Positive operators on three qubits: is (A + B)² ≥ A²?

X, Y, Z are Pauli matrices, and a string is a product of them. Show that A and B are nonnegative, and decide whether (A + B)² ≥ A², as it would be for numbers.
  (a) A = 3 − X₃ − X₂X₃ + X₁Z₃; B = 8 + 3Z₁ − X₂ − 4Z₁X₃
  (b) A = 4 + X₃ − 2X₂X₃ + 2X₁Z₃; B = 5 + 3Z₁ − X₂ − Z₁X₃
  (c) A = 5 − X₃ + X₂X₃ − 3X₁Z₃; B = 5 + 2Z₁ + X₂ − 2Z₁X₃
  (d) A = 7 + 4X₃ + X₂X₃ − 4X₁Z₃; B = 5 + Z₁ + 3X₂ − Z₁X₃

Bounds are rounded outwards (lower ones down, upper ones up).

(a) A sum Σ aP of mutually anticommuting strings squares to Σ a², so it is at least −√(Σ a²). Splitting the terms into such groups,
  −X₂X₃ + X₁Z₃ ≥ −√(1 + 1) = −√2
  −X₃ ≥ −1
and A ≥ 2 − √2 ≥ 0.58. Likewise
  3Z₁ − X₂ − 4Z₁X₃ ≥ −8 (term by term)
and B ≥ 0. If A and B commuted, that would settle it. But AB − BA = −6iY₁Z₃.

Anticommuting pairs drop out of the symmetric product: AB + BA = 48 − 30Z₁X₃ − 14X₂X₃ + 26Z₁ − 14X₃ − 6Z₁X₂X₃ + 8Z₁X₂ − 2X₁X₂Z₃ − 8Y₁Y₃ + 16X₁Z₃ − 6X₂, and B² = 90 − 6Z₁X₂ − 24X₃ + 48Z₁ + 8Z₁X₂X₃ − 16X₂ − 64Z₁X₃. The question is whether M = (A + B)² − A² = AB + BA + B² = 138 + 2H is nonnegative, where H = −47Z₁X₃ − 7X₂X₃ + 37Z₁ − 19X₃ + Z₁X₂X₃ + Z₁X₂ − X₁X₂Z₃ − 4Y₁Y₃ + 8X₁Z₃ − 11X₂.

Take these blocks side by side (unnormalized, with Z = 1 on ↑):
  |↑↑⟩ + |↑↓⟩ − 6|↓↑⟩ + 6|↓↓⟩ on sites 1 and 3, with ⟨Z₁⟩ = ⟨X₃⟩ = −35/37, ⟨X₁Z₃⟩ = ⟨Y₁Y₃⟩ = −12/37, ⟨Z₁X₃⟩ = 1
  |↑⟩ + |↓⟩ on site 2, with ⟨X₂⟩ = 1
A term's mean is the product of its parts' means in the blocks. This gives ⟨H⟩ = −47 − 7·(−35/37) + 37·(−35/37) − 19·(−35/37) + 1 − 35/37 + 12/37 − 4·(−12/37) + 8·(−12/37) − 11 = −2565/37 ≤ −69.3243. Then ⟨M⟩ = 138 + 2·(−2565/37) = −24/37 ≤ −0.6486, so the inequality is false. M's least eigenvalue (uncertified) is about −0.739.

(b) Grouping the terms,
  −2X₂X₃ + 2X₁Z₃ ≥ −√(4 + 4) = −2√2
  X₃ ≥ −1
and A ≥ 3 − 2√2 ≥ 0.17. Likewise
  3Z₁ − X₂ − Z₁X₃ ≥ −5 (term by term)
and B ≥ 0. But AB − BA = −12iY₁Z₃.

Now AB + BA = 40 − 2Z₁X₃ − 22X₂X₃ + 22Z₁ + 14X₃ − 12Z₁X₂X₃ + 4Z₁X₂ − 4X₁X₂Z₃ − 4Y₁Y₃ + 20X₁Z₃ − 8X₂, and B² = 36 − 6Z₁X₂ − 6X₃ + 30Z₁ + 2Z₁X₂X₃ − 10X₂ − 10Z₁X₃. The question is whether M = AB + BA + B² = 76 + 2H is nonnegative, where H = −6Z₁X₃ − 11X₂X₃ + 26Z₁ + 4X₃ − 5Z₁X₂X₃ − Z₁X₂ − 2X₁X₂Z₃ − 2Y₁Y₃ + 10X₁Z₃ − 9X₂.

Take the state:
  |↑↑↑⟩ + |↑↑↓⟩ + |↑↓↑⟩ + |↑↓↓⟩ − 6|↓↑↑⟩ + 6|↓↑↓⟩ − 6|↓↓↑⟩ + 6|↓↓↓⟩ on sites 1, 2 and 3, with ⟨Z₁⟩ = ⟨X₃⟩ = ⟨Z₁X₂⟩ = ⟨X₂X₃⟩ = −35/37, ⟨X₂⟩ = ⟨Z₁X₃⟩ = ⟨Z₁X₂X₃⟩ = 1, ⟨X₁Z₃⟩ = ⟨Y₁Y₃⟩ = ⟨X₁X₂Z₃⟩ = −12/37
This gives ⟨H⟩ = −6 − 11·(−35/37) + 26·(−35/37) + 4·(−35/37) − 5 + 35/37 − 2·(−12/37) − 2·(−12/37) + 10·(−12/37) − 9 = −1442/37 ≤ −38.9729. Then ⟨M⟩ = 76 + 2·(−1442/37) = −72/37 ≤ −1.9459, so the inequality is false. M's least eigenvalue is about −1.947.

(c) Grouping the terms,
  X₂X₃ − 3X₁Z₃ ≥ −√(1 + 9) = −√10
  −X₃ ≥ −1
and A ≥ 4 − √10 ≥ 0.83. Likewise
  2Z₁ + X₂ − 2Z₁X₃ ≥ −5 (term by term)
and B ≥ 0. But AB − BA = 12iY₁Z₃.

Now AB + BA = 50 − 24Z₁X₃ + 8X₂X₃ + 24Z₁ − 8X₃ + 4Z₁X₂X₃ − 4Z₁X₂ − 6X₁X₂Z₃ + 12Y₁Y₃ − 30X₁Z₃ + 10X₂, and B² = 34 + 4Z₁X₂ − 8X₃ + 20Z₁ − 4Z₁X₂X₃ + 10X₂ − 20Z₁X₃. The question is whether M = AB + BA + B² = 84 + 2H is nonnegative, where H = −22Z₁X₃ + 4X₂X₃ + 22Z₁ − 8X₃ − 3X₁X₂Z₃ + 6Y₁Y₃ − 15X₁Z₃ + 10X₂.

Take these blocks side by side:
  |↑↑⟩ + |↑↓⟩ + 4|↓↑⟩ − 4|↓↓⟩ on sites 1 and 3, with ⟨Z₁⟩ = ⟨X₃⟩ = −15/17, ⟨X₁Z₃⟩ = ⟨Y₁Y₃⟩ = 8/17, ⟨Z₁X₃⟩ = 1
  |↑⟩ − |↓⟩ on site 2, with ⟨X₂⟩ = −1
This gives ⟨H⟩ = −22 + 4·(−1)·(−15/17) + 22·(−15/17) − 8·(−15/17) − 3·(8/17)·(−1) + 6·(8/17) − 15·(8/17) + 10·(−1) = −742/17 ≤ −43.6470. Then ⟨M⟩ = 84 + 2·(−742/17) = −56/17 ≤ −3.2941, so the inequality is false. M's least eigenvalue is about −3.324.

(d) Grouping the terms,
  4X₃ − 4X₁Z₃ ≥ −√(16 + 16) = −4√2
  X₂X₃ ≥ −1
and A ≥ 6 − 4√2 ≥ 0.34. Likewise
  Z₁ + 3X₂ − Z₁X₃ ≥ −5 (term by term)
and B ≥ 0. But AB − BA = 8iY₁Z₃.

Now AB + BA = 70 − 6Z₁X₃ + 34X₂X₃ + 6Z₁ + 46X₃ + 2Z₁X₂X₃ − 2Z₁X₂ − 24X₁X₂Z₃ + 8Y₁Y₃ − 40X₁Z₃ + 42X₂, and B² = 36 + 6Z₁X₂ − 2X₃ + 10Z₁ − 6Z₁X₂X₃ + 30X₂ − 10Z₁X₃. The question is whether M = AB + BA + B² = 106 + 2H is nonnegative, where H = −8Z₁X₃ + 17X₂X₃ + 8Z₁ + 22X₃ − 2Z₁X₂X₃ + 2Z₁X₂ − 12X₁X₂Z₃ + 4Y₁Y₃ − 20X₁Z₃ + 36X₂.

Take these blocks side by side:
  |↑↑⟩ + |↑↓⟩ + 5|↓↑⟩ − 5|↓↓⟩ on sites 1 and 3, with ⟨Z₁⟩ = ⟨X₃⟩ = −12/13, ⟨X₁Z₃⟩ = ⟨Y₁Y₃⟩ = 5/13, ⟨Z₁X₃⟩ = 1
  |↑⟩ − |↓⟩ on site 2, with ⟨X₂⟩ = −1
This gives ⟨H⟩ = −8 + 17·(−1)·(−12/13) + 8·(−12/13) + 22·(−12/13) − 2·(−1) + 2·(−12/13)·(−1) − 12·(5/13)·(−1) + 4·(5/13) − 20·(5/13) + 36·(−1) = −698/13 ≤ −53.6923. Then ⟨M⟩ = 106 + 2·(−698/13) = −18/13 ≤ −1.3846, so the inequality is false. M's least eigenvalue is about −1.409.